The saturation field of the spin-3/2 Ising–Heisenberg sawtooth chain

Each cell n ∈ ℤ has spins aₙ and bₙ of length 3/2 (ħ = 1), and

H = H₀ − h Sᶻ_total, with H₀ = Σₙ [aₙ·bₙ + bₙ·aₙ₊₁ + aᶻₙaᶻₙ₊₁].

Bracket h_sat, the least h at which the polarized state is a ground state.

Upper bounds are rounded up.

The polarized state has ⟨H₀⟩ = 6.75 per cell. A magnon (one spin lowered by a step) of momentum k costs an eigenvalue of h + T, where the Hermitian matrix T has

T_aa = −6, T_bb = −3, T_ab = 1.5 (1 + e^(−ik)).

With u = cos k, det(h + T) = h² − 9h − 4.5u + 13.5. This is h² − 9h + 9 at k = 0 and (h − 6)(h − 3) at k = π. Over all k, the largest root in h occurs at k = 0. Below it a magnon lowers the energy, so h_sat ≥ h₁ = (9 + 3√5)/2 ≈ 7.85410.

For each spin let ν = s − Sᶻ and β = S⁺/√(2s). Then, summing the quadratic form over sites, H = const + β†(h + T)β + V, with

V = Σₙ [ν(aₙ)ν(bₙ) + ν(bₙ)ν(aₙ₊₁) + ν(aₙ)ν(aₙ₊₁) + (h − 6) ν(aₙ)(ν(aₙ) − 1)/3 + (h − 3) ν(bₙ)(ν(bₙ) − 1)/3].

Every part is nonnegative at h₁, so h_sat = h₁ exactly.

For comparison, H is the sum of the translates of

K = a₁·b₁ + b₁·a₂ + aᶻ₁aᶻ₂ − h[(1/2) (aᶻ₁ + aᶻ₂) + bᶻ₁],

whose polarized state lies below all its states with 1, 2, 3 and 4 magnons beyond h ≈ 7.854102, 7.091, 6.424 and 5.321 respectively (no larger number needs more than the highest of these), so h_sat ≤ 7.85411.

With coupling g on aᶻₙaᶻₙ₊₁, the cluster b₁…b₃ confirms each h₁ as h_sat to 0.00001:

g | h₁ | reached at
−1 | (3 + 3√5)/2 ≈ 4.8541 | k = 0
0.25 | (27 + 3√65)/8 ≈ 6.3983 | k = 0
0.5 | (15 + 3√17)/4 ≈ 6.8423 | k = 0
1.5 | 9 | k = 0
2 | 6 + 3√2 ≈ 10.2426 | k = 0
3 | (15 + 3√13)/2 ≈ 12.9083 | k = 0